Temple and Lehmann bounds for a donor with a Gaussian central cell in the s wave

In the continuum in three dimensions, H = −½∇² + V(r) in atomic units, with V(r) = −1/r − 8e^(−r²). Bound the lowest level E with ℓ = 0, using N-term polynomials in r times r e^(−2.5r) or in r² times r e^(−2r²) as reduced radial functions. Errors are relative to the binding energy.

Bounds are rounded outwards (lower ones down, upper ones up), and Temple's parameter ρ is rounded down. Errors and the gap come from the printed numbers.

Temple's bound, E ≥ ⟨H⟩ − σ²/(ρ − ⟨H⟩) with σ² = ⟨H²⟩ − ⟨H⟩², follows from (H − E)(H − ρ) ≥ 0. It needs a ρ above ⟨H⟩ and no higher than the rest of this sector's spectrum. Interval arithmetic shows V ≥ −0.306 − 0.0918/sinh²(1.2r) − 11.9232 sech²(1.2r). That Pöschl–Teller potential, a constant plus ½[α²s(s − 1)/sinh²(αr) − α²b(b + 1) sech²(αr)] with α = 1.2, s = 0.85 and b = 3.6, adds ½[−α²(b − s − 2n)²] to that constant for n nodes. It therefore has its second level at −0.306 + ½[−(1.2·0.75)²] ≈ −0.711, so take ρ = −0.711. For reference, node counting gives −5.0968603 < E < −5.0968602. The tables give the N-term Ritz upper bound, that state's variance and Temple bound, and Lehmann's lower bound. Brackets give errors from the middle of the node count's interval.

For u = r e^(−2.5r), Hu/u = 1.5/r − 3.125 − 8e^(−r²). ⟨1/r⟩ = 5/2 = 2.5 and ⟨e^(−r²)⟩ ≈ 0.690648, so ⟨H⟩ ≈ −4.90018. The square is 2.25/r² − 9.375/r + 9.765625 − 24e^(−r²)/r + 50e^(−r²) + 64e^(−2r²), so ⟨H²⟩ ≈ 28.125 − 23.438 + 9.766 − 49.416 + 34.532 + 34.211 ≈ 33.780 and σ² ≈ 9.768. Temple subtracts 9.768/4.189 ≈ 2.332.
With u normalized and ru added, the matrices of 1, H and H² are S ≈ [[1, 0.6], [0.6, 0.48]], H ≈ [[−4.90018, −3.0342], [−3.0342, −1.73977]] and G ≈ [[33.7801, 9.84287], [9.84287, 12.115]]. From the unrounded entries, Ritz's equation is λ² + 3.75675λ − 5.67680 ≈ 0. Lehmann's bound, the best Temple bound in the span, is the root below ρ of det(G − ρH − λ(H − ρS)), here λ² − 50.8532λ − 287.429 ≈ 0.
N | Ritz | its σ² | its Temple bound | Lehmann
1 | −4.90 (3.9%) | 9.77 | −7.24 (42%) | −7.24 (42%)
2 | −4.91 (3.7%) | 7.10 | −6.61 (30%) | −5.134 (0.73%)
3 | −5.065 (0.63%) | 0.449 | −5.169 (1.4%) | −5.124 (0.53%)
4 | −5.0932 (0.072%) | 0.510 | −5.21 (2.2%) | −5.121 (0.47%)
6 | −5.0952 (0.033%) | 0.153 | −5.131 (0.67%) | −5.1000 (0.062%)
8 | −5.096808 (0.0010%) | 0.0122 | −5.0996 (0.054%) | −5.09756 (0.014%)
At N = 8 (2.1 s), the Ritz state's innermost 1% of probability carries 85% of σ², and its outermost 1% carries 2%. The node count's ρ = −0.58 would take Lehmann's bound to −5.09719 (0.0065%).

For u = r e^(−2r²), Hu/u = −1/r + 6 − 8r² − 8e^(−r²). ⟨1/r⟩ = 4/√π ≈ 2.256758, ⟨r²⟩ = 3/8 = 0.375 and ⟨e^(−r²)⟩ = 8√5/25 ≈ 0.7155418, so ⟨H⟩ ≈ −4.98109. The square is 1/r² − 12/r + 36 + 16r − 96r² + 64r⁴ + 16e^(−r²)/r − 96e^(−r²) + 128r²e^(−r²) + 64e^(−2r²), so ⟨H²⟩ ≈ 8.0000 − 27.0811 + 36.0000 + 9.0270 − 36.0000 + 15.0000 + 28.8865 − 68.6920 + 27.4768 + 34.8372 ≈ 27.454 and σ² ≈ 2.643. Temple subtracts 2.643/4.270 ≈ 0.6190.
Adding r²u gives S ≈ [[1, 0.375], [0.375, 0.234375]], H ≈ [[−4.98109, −1.90649], [−1.90649, −0.62512]] and G ≈ [[27.4544, 10.177], [10.177, 4.58052]]. From the unrounded entries, Ritz's equation is λ² + 3.86876λ − 5.55652 ≈ 0. Lehmann's is λ² + 0.419974λ − 28.8300 ≈ 0.
N | Ritz | its σ² | its Temple bound | Lehmann
1 | −4.98109 (2.3%) | 2.643141 | −5.61 (10%) | −5.61 (10%)
2 | −4.9836 (2.2%) | 2.593 | −5.60 (9.9%) | −5.59 (9.7%)
3 | −5.070 (0.53%) | 1.76 | −5.48 (7.5%) | −5.41 (6.1%)
4 | −5.072 (0.49%) | 1.73 | −5.47 (7.3%) | −5.41 (6.1%)
6 | −5.084 (0.25%) | 1.47 | −5.43 (6.5%) | −5.34 (4.8%)
8 | −5.0891 (0.15%) | 1.32 | −5.40 (5.9%) | −5.31 (4.2%)
At N = 8 (80 ms), the Ritz state's innermost 1% of probability carries 84% of σ², and its outermost 1% carries 1%.

With ρ = −0.711, the tables give at best −5.09756 ≤ E ≤ −5.096808, a gap of 0.015%.